Dicke model of 5 qubits

N = 5 qubits with Pauli matrices X, Y, Z couple to an untruncated mode through q = a + a† and y = ΣXᵢ/√N. In units of a's quantum,
H = a†a + 0.5ΣZᵢ + 0.4qy.
Enclose the ground energy E over all spin sectors, and ⟨q²⟩.

Bounds and percentage ranges are rounded outwards (lower ends down, upper ends up), and product states' energies are rounded up. Gaps and percentage errors come from the printed numbers.

With |A|² = A†A, a†a = |a − a†|²/4 + q²/4 − 1/2, so the commuting coordinates x = (q, y) have the potential xᵀKx/4, with K = [1, 0.8; 0.8, 0]. The qubits' splitting is Δ = 1. If their total spin were an oscillator (Holstein–Primakoff), the squared frequencies would be the eigenvalues of diag(1, 1)(K + diag(0, 1)), so z² − 2z + 0.36 = 0 and z ≈ 0.200, 1.80. The unrounded roots estimate E as (Σ√z − 2)/2 − 2.5 ≈ −2.60557. A product state with ⟨X⟩ = 0, and each mode in its best Gaussian state, gives E ≤ −2.5000. Ritz's method on 486 permutation-symmetric states about it gives E ≤ −2.5979, a gain of C ≈ 0.0979.

From below, subtract |A|²/4 for one operator A on each mode and each qubit, as if the ground state were a Gaussian in x.
For a: A = (a − a†) + 0.9q + 0.44y. Its commutator leaves (0.9 − 1)/2 = −0.05.
For a qubit: A = −icY + 1.04(X − y/√5) + (0.42q + 0.93y)/√5. Its own X has the weight 1.04 + (0.93 − 1.04)/5 = 1.018, so c = 1/1.018 ≈ 0.98232 makes the commutator supply 0.5Z. In the sum over the group, Σ(X − y/√N)² = N − y² and its cross terms cancel, so the group costs 5(c² + 1.04²)/4 ≤ 2.5582.
Let W's rows be the linear forms in x that end each A. What is left of K is
K + diag(0, 1.04²) − WᵀW = [0.0136, 0.0134; 0.0134, 0.0231].
That is positive semidefinite, with the nonzero pivots 0.014, 0.0099, so E ≥ −0.05 − 2.5582 = −2.6082.

With more digits, and with parts of W left out:
restriction | lower bound | gap/C | time
no x in the mode's A (adiabatic) | −3.001 | 4.1 | 10 ms
W diagonal | −3.013 | 4.2 | 10 ms
no q in the qubits' A | −2.686 | 0.90 | 10 ms
no y in the mode's A | −2.688 | 0.92 | 10 ms
no restriction | −2.6001 | 0.022 | 10 ms
The oscillator estimate is too low by 5.5% to 7.9% of C.

Re-optimized squares give H + 0.05q² ≥ −2.5354 and H − 0.05q² ≥ −2.6813. Subtracting E ≤ −2.5979 and dividing shows 1.25 ≤ ⟨q²⟩ ≤ 1.668 in the ground state, where a's vacuum has 1.

With one thing changed, and C taken afresh in each row:
change | product state's ⟨X⟩ | its energy | oscillator estimate | E | gap/C
mode–qubit couplings × 0.25 | 0 | −2.5000000 | −2.5050638 | [−2.5050563, −2.5050533] | 5.9e-4
× 0.5 | 0 | −2.500000 | −2.521094 | [−2.520948, −2.520895] | 0.0025
× 0.75 | 0 | −2.50000 | −2.55132 | [−2.55033, −2.54994] | 0.0078
× 1.5 | 0.72 | −2.668 | unstable | [−2.897, −2.835] | 0.37
× 2 | 0.921 | −3.688 | unstable | [−3.865, −3.725] | 3.8
each N × 4 | 0 | −10.00000 | −10.10557 | [−10.10403, −10.10325] | 0.0076
each N × 20 | 0 | −50.00000 | −50.10557 | [−50.10526, −50.10507] | 0.0018